# Superexchange as a rigorous lower bound: 6 electrons in 5 orbitals of the molecule N=CN=O with its N1–C–N3–O dihedral at 90°

The molecule CH₂N₂O (SMILES N=CN=O, with its heavy atoms numbered from the left), turned about its C–N3 bond so that the dihedral N1–C–N3–O is 90° (from 69°). Bond lengths in Å: N1–C 1.28; N3–O 1.21. We keep 6 electrons in 5 atom-centred combinations of RHF/6-31G* orbitals, and freeze the other 24. They are 1 = p(N3), 2 = p(O), 3 = sp(N3), 4 = p(N1), 5 = p(C). Only the Coulomb integrals (pp|qq) and the larger exchange integrals (pq|pq) are kept, and the mean field of the others is included in h.

H = Σ h_pq E_pq + ½ Σ (pq|rs) (E_pq E_rs − δ_qr E_ps), where E_pq = a†_p↑ a_q↑ + a†_p↓ a_q↓. It is defined by these rounded integrals, in millihartree, with h_pq = h_qp and (pq|rs) = (qp|rs) = (rs|pq). Any others are zero.
h11 = −2709, h22 = −2176, h33 = −2844, h44 = −1743, h55 = −1974, h12 = −176, h13 = 1, h14 = −10, h15 = −24, h23 = −4, h24 = 7, h25 = 3, h34 = −28, h35 = 139, h45 = −165
(11|11) = 746, (11|22) = 392, (11|33) = 665, (11|44) = 234, (11|55) = 337, (22|22) = 799, (22|33) = 350, (22|44) = 171, (22|55) = 222, (33|33) = 814, (33|44) = 221, (33|55) = 325, (44|44) = 710, (44|55) = 359, (55|55) = 630
(13|13) = 72

Proved bounds are rounded outwards, and the gaps between them come from the printed numbers. Means, estimates and other approximate numbers below are rounded one at a time, so a list of them can miss its exact total in the last digit, and one that shows as zero may just be small. The bounds and gains that are used to compare choices come from unrounded coefficients, so a proof with rounded ones can differ from them. Choices that are combined are tuned again together, so their gains do not simply add.

The aim is to bound the lowest energy E of 6 electrons from below, starting from the limit of weak hopping. Write n_p = E_pp, T_pq = E_pq + E_qp and S_p for the spin in orbital p, with numbers in place of subscripts, as in T12.

## Charges, spins and hops

An exchange integral K = (pq|pq) contributes −2K S_p·S_q − ½ K n_p n_q, and also moves a pair between the occupations (n_p, n_q) = (2, 0) and (0, 2) with the amplitude K. Adding K to the energy of each of those two makes that pair hopping a square. Dropping these squares leaves
H ≥ D − 176 T12 + T13 − 10 T14 − 24 T15 − 4 T23 + 7 T24 + 3 T25 − 28 T34 + 139 T35 − 165 T45 − 144 S1·S3,
where D depends only on the occupations. It is Σ h_pp n_p, plus (pp|pp) for each doubly occupied orbital, plus ((pp|qq) − ½ K) n_p n_q for each p < q, less K where they hold (2, 0) or (0, 2).

Writing the occupations of orbitals 1 to 5 in a row, D is lowest for 11211, where it is −8711. If the hops t T_pq between two singly occupied orbitals lead to occupations that are higher by Δ and Δ′, second-order perturbation theory lowers their singlet by J ≈ 2t²/Δ + 2t²/Δ′. That is Anderson's superexchange, which is an estimate and not a bound.

| hop | t | rise in D | estimated J |
| --- | --- | --- | --- |
| T12 | −176 | 557 (to 20211), 132 (to 02211) | 580.6 |
| T13 | 1 | 134 (to 21111) | none |
| T14 | −10 | 561 (to 21201), 355 (to 01221) | 0.9 |
| T15 | −24 | 327 (to 21210), 303 (to 01212) | 7.3 |
| T23 | −4 | 263 (to 12111) | none |
| T24 | 7 | 474 (to 12201), 693 (to 10221) | 0.3 |
| T25 | 3 | 292 (to 12210), 693 (to 10212) | 0.1 |
| T34 | −28 | 457 (to 11121) | none |
| T35 | 139 | 404 (to 11112) | none |
| T45 | −165 | 220 (to 11220), 402 (to 11202) | 382.9 |

## A trial state

H is small enough to diagonalize numerically, so we use the ground state to choose the total spin and up to six ways to pair the spins. Start from a spin state Φ with the occupations 11211, creating the electrons in the order of their orbitals. A bracket [pq] means that the spins of p and q are ↑↓ − ↓↑. Then mix in the hops, with amplitudes that are tuned between 0 and twice the estimate −t/Δ, and rounded:
Φ = [12][45]
X = 0.26 E12 + 0.49 E21 + 0.03 E14 + 0.07 E15 + 0.03 E51 + 0.01 E23 − 0.03 E24 − 0.01 E42 − 0.02 E25 + 0.12 E43 − 0.3 E53 + 0.46 E45 + 0.3 E54
ψ = (1 + X + X²/2) Φ
Summing exactly over its determinants gives, for the main couplings and hops,
⟨S1·S2⟩ ≈ −0.56, ⟨S4·S5⟩ ≈ −0.52
⟨T12⟩ ≈ 1.61, ⟨T35⟩ ≈ −0.53, ⟨T45⟩ ≈ 1.60
The hops contribute −637.98 to its energy and the rest of H −8544.04, both rounded up, so E ≤ −9182.0.

## Completing the square on each hop

When orbitals p and q hold two electrons, T_pq connects only their singlet |s⟩ to |20⟩ and |02⟩, each with the amplitude √2. For any α, α′ > 0 take the vectors x = α|20⟩ + √2 t|s⟩ and y = α′|02⟩ + √2 t|s⟩. The nonnegative operator xx†/α + yy†/α′ is then that part of t T_pq, plus α|20⟩⟨20| + α′|02⟩⟨02| + J|s⟩⟨s|. When they hold one or three electrons, T_pq has the eigenvalues ±1, so t T_pq + |t| ≥ 0. Altogether,
t T_pq ≥ −F(n_p, n_q) − J |s⟩⟨s|, with J = 2t²/α + 2t²/α′,
where F(2, 0) = α, F(0, 2) = α′, F = |t| when n_p + n_q is odd, and F = 0 otherwise. On singly occupied orbitals |s⟩⟨s| = ¼ − S_p·S_q.

A larger α gives a smaller J, but it is taken from the energy of the ionic occupations, which mustn't sink below the rest. So α can be about Δ, less |t| for each other hop that the transfer leaves with an odd number of electrons, plus the spin energy that the transfer destroys. Occupations with two transfers limit the sum of two α, and at a fixed sum, Σ t²/α is least with each α in proportion to |t|. These values were tuned numerically, and each J is rounded up. To allow for rounding, the tuning for a proof keeps 1.5 millihartree to spare on all the occupations but those of Φ.

| hop | Σ of the sizes of the other hops at its ends | α | α′ | J |
| --- | --- | --- | --- | --- |
| T12 | 49 | 735 | 367 | 253.1 |
| T13 | 381 | 0.1 | 0.1 | 40 |
| T14 | 401 | 12 | 73 | 19.5 |
| T15 | 494 | 35 | 33 | 67.9 |
| T23 | 354 | 41 | 16 | 2.8 |
| T24 | 386 | 13 | 16 | 13.7 |
| T25 | 515 | 41 | 33 | 1 |
| T34 | 326 | 102 | 543 | 18.3 |
| T35 | 225 | 199 | 867 | 238.8 |
| T45 | 211 | 325 | 568 | 263.5 |

A hop that has an odd number of electrons in 11211 itself would lose a whole |t| there. But its two values of F need only have a product of at least t², so tune those too:
T13: F(2, 1) = 1 and F(1, 2) = 1
T23: F(2, 1) = 19 and F(1, 2) = 0.9
T34: F(1, 2) = 213 and F(2, 1) = 3.7
T35: F(1, 2) = 339 and F(2, 1) = 57

Now H is at least D − Σ F plus spin terms. These are −J/4 for each hop whose orbitals are both singly occupied, and the Heisenberg model
253.1 S1·S2 − 104 S1·S3 + 19.5 S1·S4 + 67.9 S1·S5 + 2.8 S2·S3 + 13.7 S2·S4 + S2·S5 + 18.3 S3·S4 + 238.8 S3·S5 + 263.5 S4·S5

## Bounding the spins

In 11211 only orbitals 1, 2, 4 and 5 have spins, so concentrate on the couplings among those, and bound each of the others by itself. Each S_p·S_q lies between −¾ and ¼, which gives about −464.0. But a spin can't satisfy all its couplings at once, so split the model into clusters and bound each whole. Three spins with the couplings a, b and c have their lowest doublet at −(a + b + c)/4 − ½ √(a² + b² + c² − ab − bc − ca), because adding (a + b + c)/4 leaves an operator whose square is constant on doublets. The formula for three spins also gives the lowest singlet of four spins, with a, b, c = J12 + J34, J13 + J24, J14 + J23 in terms of their couplings. Every level of four spins that isn't a singlet appears among the four states with one spin down.

- 253.1 S1·S2 + 19.5 S1·S4 + 67.9 S1·S5 + 13.7 S2·S4 + S2·S5 + 263.5 S4·S5 has a, b, c = 516.6, 20.5, 81.6, so the lowest singlet is near −388.9, the lowest state with one spin down near −147.9 and the state with all spins up near 154.7. It is at least −389.

With −J/4 for each hop between lone spins, summed and rounded down, the spin terms in 11211 are at least −389 − 154.7 = −543.7.

## Checking the occupations

An empty or doubly occupied orbital has no spin, so it drops out of its clusters, and what is left of each is bounded in the same way, rounding down. What remains is a classical problem: to find the lowest total among the 45 ways to occupy the orbitals. The closest contenders are these.

| occupations | D − D(11211) | Σ F | spin terms, at least | total |
| --- | --- | --- | --- | --- |
| 11211 | 0 | 62.6 | −543.7 | −606.3 |
| 02211 | 132 | 471.8 | −263.6 | −603.4 |
| 21111 | 134 | 211 | −527.4 | −604.4 |
| 11220 | 220 | 569.9 | −253.2 | −603.1 |
| 02220 | 404 | 1005.1 | 0 | −601.1 |
| 02202 | 482 | 1083.1 | 0 | −601.1 |
| 21102 | 535 | 1134 | −2.8 | −601.8 |
| 21012 | 663 | 1253.1 | −13.8 | −603.9 |
| 20121 | 798 | 1161 | −238.8 | −601.8 |
| 22002 | 900 | 1501.1 | 0 | −601.1 |

The other 35 have totals of at least −601.1. Hence E ≥ −8711 − 606.3 = −9317.3.

The lower bound is at most 135.3 below the upper bound. Evaluating each nonnegative part in ψ shows where that slack lies.

| part | slack |
| --- | --- |
| the squares for T12 | 17.1 |
| the squares for T35 | 20.3 |
| the squares for T45 | 22.2 |
| the squares for the weaker hops | 40.6 |
| the squares for pair hopping | 13.1 |
| the bounds on the spin terms | 2.6 |
| occupations whose total isn't the lowest | 19.4 |

## Letting α depend on the other orbitals

A transfer can cost much less once other electrons have moved, and a single α has to respect the cheapest case. The least rise in D for each of the main hops between lone spins, first from 11211 and then from any occupations with one electron at each of its ends, is: T12, 132 and 80; T14, 355 and −128; T15, 303 and −308; T24, 474 and 179; T25, 292 and 49; T45, 220 and 168.

The other orbitals' occupations commute with T_pq, so its squares may depend on them. When they differ from those in 11211, use other values β and β′ in place of α and α′. The singlet then costs 2t²/β + 2t²/β′, and any excess over J, rounded up, becomes F(1, 1).

With everything optimized again and nothing rounded, the bound would be about −9314.5 without any β. From there, using β for one hop would gain (computed, not proved): T12, 1.7; T14, 0.7; T15, 3.0; T24, 0.0; T25, 0.0; T45, 5.4. Doing it for all of these would gain 9.5. That is too little of the gap of 135.3 to be worth a second proof.

## Result

So −9317.3 ≤ E ≤ −9182.0 is proved for this Hamiltonian. The window is 135.3 millihartree wide. Diagonalizing in floating point gives E ≈ −9207.0, which isn't part of the proof.

# The same method for 6 electrons in 5 orbitals of the molecule N=CN=O with its N1–C–N3–O dihedral at 180°

The molecule CH₂N₂O (SMILES N=CN=O, with its heavy atoms numbered from the left), turned about its C–N3 bond so that the dihedral N1–C–N3–O is 180° (from 69°). Bond lengths in Å: N1–C 1.28; N3–O 1.21. We keep 6 electrons in 5 atom-centred combinations of RHF/6-31G* orbitals, and freeze the other 24. They are 1 = p(N3), 2 = p(O), 3 = sp(N3), 4 = p(N1), 5 = p(C). Only the Coulomb integrals (pp|qq) and the larger exchange integrals (pq|pq) are kept, and the mean field of the others is included in h.

H = Σ h_pq E_pq + ½ Σ (pq|rs) (E_pq E_rs − δ_qr E_ps), where E_pq = a†_p↑ a_q↑ + a†_p↓ a_q↓. It is defined by these rounded integrals, in millihartree, with h_pq = h_qp and (pq|rs) = (qp|rs) = (rs|pq). Any others are zero.
h11 = −2747, h22 = −2177, h33 = −2863, h44 = −1705, h55 = −1962, h12 = −169, h13 = 1, h14 = 14, h15 = −143, h23 = 2, h24 = 3, h25 = 17, h34 = 5, h35 = −38, h45 = −160
(11|11) = 760, (11|22) = 394, (11|33) = 660, (11|44) = 224, (11|55) = 340, (22|22) = 808, (22|33) = 348, (22|44) = 153, (22|55) = 216, (33|33) = 784, (33|44) = 233, (33|55) = 319, (44|44) = 725, (44|55) = 359, (55|55) = 631
(13|13) = 71

The aim is to bound the lowest energy E of 6 electrons from below, starting from the limit of weak hopping.

## Charges, spins and hops

An exchange integral K = (pq|pq) contributes −2K S_p·S_q − ½ K n_p n_q, and also moves a pair between the occupations (n_p, n_q) = (2, 0) and (0, 2) with the amplitude K. Adding K to the energy of each of those two makes that pair hopping a square. Dropping these squares leaves
H ≥ D − 169 T12 + T13 + 14 T14 − 143 T15 + 2 T23 + 3 T24 + 17 T25 + 5 T34 − 38 T35 − 160 T45 − 142 S1·S3,
where D depends only on the occupations. It is Σ h_pp n_p, plus (pp|pp) for each doubly occupied orbital, plus ((pp|qq) − ½ K) n_p n_q for each p < q, less K where they hold (2, 0) or (0, 2).

Writing the occupations of orbitals 1 to 5 in a row, D is lowest for 11211, where it is −8798.

| hop | t | rise in D | estimated J |
| --- | --- | --- | --- |
| T12 | −169 | 544 (to 20211), 165 (to 02211) | 451.2 |
| T13 | 1 | 150 (to 21111) | none |
| T14 | 14 | 499 (to 21201), 467 (to 01221) | 1.6 |
| T15 | −143 | 289 (to 21210), 351 (to 01212) | 258.0 |
| T23 | 2 | 296.5 (to 12111) | none |
| T24 | 3 | 440 (to 12201), 787 (to 10221) | 0.1 |
| T25 | 17 | 283 (to 12210), 724 (to 10212) | 2.8 |
| T34 | 5 | 543.5 (to 11121) | none |
| T35 | −38 | 457.5 (to 11112) | none |
| T45 | −160 | 272 (to 11220), 366 (to 11202) | 328.1 |

## A trial state

H is small enough to diagonalize numerically, so we use the ground state to choose the total spin and up to six ways to pair the spins. Start from a spin state Φ with the occupations 11211, creating the electrons in the order of their orbitals. A bracket [pq] means that the spins of p and q are ↑↓ − ↓↑. Then mix in the hops, with amplitudes that are tuned between 0 and twice the estimate −t/Δ, and rounded:
Φ = 5[12][45] − [14][25]
X = 0.26 E12 + 0.47 E21 − 0.06 E41 + 0.33 E15 + 0.23 E51 − 0.01 E23 − 0.01 E24 − 0.01 E42 − 0.12 E25 − 0.02 E43 + 0.09 E53 + 0.38 E45 + 0.34 E54
ψ = (1 + X + X²/2) Φ
Summing exactly over its determinants gives, for the main couplings and hops,
⟨S1·S2⟩ ≈ −0.52, ⟨S1·S5⟩ ≈ −0.10, ⟨S4·S5⟩ ≈ −0.53
⟨T12⟩ ≈ 1.50, ⟨T15⟩ ≈ 0.57, ⟨T45⟩ ≈ 1.51
The hops contribute −583.43 to its energy and the rest of H −8645.47, both rounded up, so E ≤ −9228.9.

## Completing the square on each hop

These values were tuned numerically, and each J is rounded up.

| hop | Σ of the sizes of the other hops at its ends | α | α′ | J |
| --- | --- | --- | --- | --- |
| T12 | 180 | 599 | 353 | 257.2 |
| T13 | 371 | 0.9 | 0.1 | 22.3 |
| T14 | 481 | 100 | 130 | 7 |
| T15 | 399 | 315 | 278 | 277 |
| T23 | 233 | 84 | 2.1 | 4 |
| T24 | 367 | 5.7 | 7.8 | 5.5 |
| T25 | 515 | 169 | 245 | 5.8 |
| T34 | 218 | 2.3 | 203 | 22 |
| T35 | 328 | 18 | 923 | 163.6 |
| T45 | 220 | 425 | 444 | 235.8 |

A hop that has an odd number of electrons in 11211 itself would lose a whole |t| there. But its two values of F need only have a product of at least t², so move most of the cost to the other side:
T13: F(2, 1) = 3.4 and F(1, 2) = 0.3
T23: F(2, 1) = 23 and F(1, 2) = 0.2
T34: F(1, 2) = 22 and F(2, 1) = 1.2
T35: F(1, 2) = 405 and F(2, 1) = 3.6

Now H is at least D − Σ F plus spin terms. These are −J/4 for each hop whose orbitals are both singly occupied, and the Heisenberg model
257.2 S1·S2 − 119.7 S1·S3 + 7 S1·S4 + 277 S1·S5 + 4 S2·S3 + 5.5 S2·S4 + 5.8 S2·S5 + 22 S3·S4 + 163.6 S3·S5 + 235.8 S4·S5

## Bounding the spins

In 11211 only orbitals 1, 2, 4 and 5 have spins, so concentrate on the couplings among those, and bound each of the others by itself. Each S_p·S_q lies between −¾ and ¼, which gives about −591.2. But a spin can't satisfy all its couplings at once, so split the model into clusters and bound each whole.

- 257.2 S1·S2 + 7 S1·S4 + 277 S1·S5 + 5.5 S2·S4 + 5.8 S2·S5 + 235.8 S4·S5 has a, b, c = 493, 12.8, 282.5, so the lowest singlet is near −405.5, the lowest state with one spin down near −252.4 and the state with all spins up near 197.1. It is at least −405.6.

With −J/4 for each hop between lone spins, summed and rounded down, the spin terms in 11211 are at least −405.6 − 197.1 = −602.7.

## Checking the occupations

What remains is a classical problem: to find the lowest total among the 45 ways to occupy the orbitals. The closest contenders are these.

| occupations | D − D(11211) | Σ F | spin terms, at least | total |
| --- | --- | --- | --- | --- |
| 11211 | 0 | 5.3 | −602.7 | −608 |
| 21111 | 150 | 329.4 | −428.3 | −607.7 |
| 02211 | 165 | 534.9 | −235.9 | −605.8 |
| 11220 | 272 | 620.5 | −257.2 | −605.7 |
| 21120 | 392 | 992.4 | −4 | −604.4 |
| 02202 | 478 | 1083.1 | 0 | −605.1 |
| 02220 | 490 | 1095.1 | 0 | −605.1 |
| 21102 | 546 | 1146.4 | −4 | −604.4 |
| 12102 | 639.5 | 1208.7 | −35.6 | −604.8 |
| 20112 | 849 | 1431.4 | −22 | −604.4 |

The other 35 have totals of at least −603.9. Hence E ≥ −8798 − 608 = −9406.

The lower bound is at most 177.1 below the upper bound.

| part | slack |
| --- | --- |
| the squares for T12 | 24.8 |
| the squares for T15 | 51.4 |
| the squares for T45 | 22.9 |
| the squares for the weaker hops | 31.2 |
| the squares for pair hopping | 12.5 |
| the bounds on the spin terms | 3.9 |
| occupations whose total isn't the lowest | 30.4 |

## Letting α depend on the other orbitals

The least rise in D for each of the main hops between lone spins, first from 11211 and then from any occupations with one electron at each of its ends, is: T12, 165 and 112; T14, 467 and −133; T15, 289 and −350; T24, 440 and 127; T25, 283 and 23; T45, 272 and 219.

The other orbitals' occupations commute with T_pq, so its squares may depend on them. When they differ from those in 11211, use other values β and β′ in place of α and α′.

With everything optimized again and nothing rounded, the bound would be about −9404.5 without any β. From there, using β for one hop would gain (computed, not proved): T12, 11.3; T14, 0.2; T15, 37.2; T24, 2.4; T25, 0.1; T45, 10.2. Doing it for all of these would gain 38.0. A hop can help with others though not alone, so start from all of them, and leave out each in turn, smallest gain first, if nine tenths of that total remains. Do it for T15.

| hop | α | α′ | J | β, β′ and F(1, 1) |
| --- | --- | --- | --- | --- |
| T12 | 686 | 309 | 268.2 | none |
| T13 | 0.6 | 0.1 | 23.4 | none |
| T14 | 89 | 152 | 7 | none |
| T15 | 470 | 556 | 160.6 | 236, 238, 184.6 |
| T23 | 36 | 1.8 | 4.7 | none |
| T24 | 10 | 12 | 3.3 | none |
| T25 | 202 | 198 | 5.8 | none |
| T34 | 4.2 | 338 | 12.1 | none |
| T35 | 23 | 901 | 128.8 | none |
| T45 | 371 | 485 | 243.6 | none |

T13: F(2, 1) = 4.4 and F(1, 2) = 0.3
T23: F(2, 1) = 9.2 and F(1, 2) = 0.5
T34: F(1, 2) = 116 and F(2, 1) = 0.3
T35: F(1, 2) = 337 and F(2, 1) = 4.3

The clusters become
- 268.2 S1·S2 + 7 S1·S4 + 160.6 S1·S5 + 3.3 S2·S4 + 5.8 S2·S5 + 243.6 S4·S5 has a, b, c = 511.8, 12.8, 163.9, so the lowest singlet is near −393.7, the lowest state with one spin down near −189.9 and the state with all spins up near 172.1. It is at least −393.8.

With −J/4 for each hop between lone spins, summed and rounded down, the spin terms in 11211 are at least −393.8 − 172.2 = −566.

| occupations | D − D(11211) | Σ F | spin terms, at least | total |
| --- | --- | --- | --- | --- |
| 11211 | 0 | 5.4 | −566 | −571.4 |
| 21111 | 150 | 330.4 | −391.7 | −572.1 |
| 02211 | 165 | 490.7 | −243.6 | −569.3 |
| 21210 | 289 | 853.8 | −3.4 | −568.2 |
| 12111 | 296.5 | 382.8 | −486.1 | −572.4 |
| 01212 | 351 | 916.9 | −3.4 | −569.3 |
| 11202 | 366 | 667 | −268.3 | −569.3 |
| 02202 | 478 | 1046.3 | 0 | −568.3 |
| 20211 | 544 | 869.4 | −243.6 | −569 |
| 12102 | 639.5 | 1172.2 | −35.6 | −568.3 |

The other 35 have totals of at least −568.2. Hence E ≥ −8798 − 572.4 = −9370.4.

The lower bound is at most 141.5 below the upper bound.

| part | slack |
| --- | --- |
| the squares for T12 | 29.9 |
| the squares for T15 | 28.8 |
| the squares for T45 | 26.3 |
| the squares for the weaker hops | 33.1 |
| the squares for pair hopping | 12.5 |
| the bounds on the spin terms | 0.6 |
| occupations whose total isn't the lowest | 10.3 |

## Result

So −9370.4 ≤ E ≤ −9228.9 is proved for this Hamiltonian. The window is 141.5 millihartree wide. Diagonalizing in floating point gives E ≈ −9250.8, which isn't part of the proof.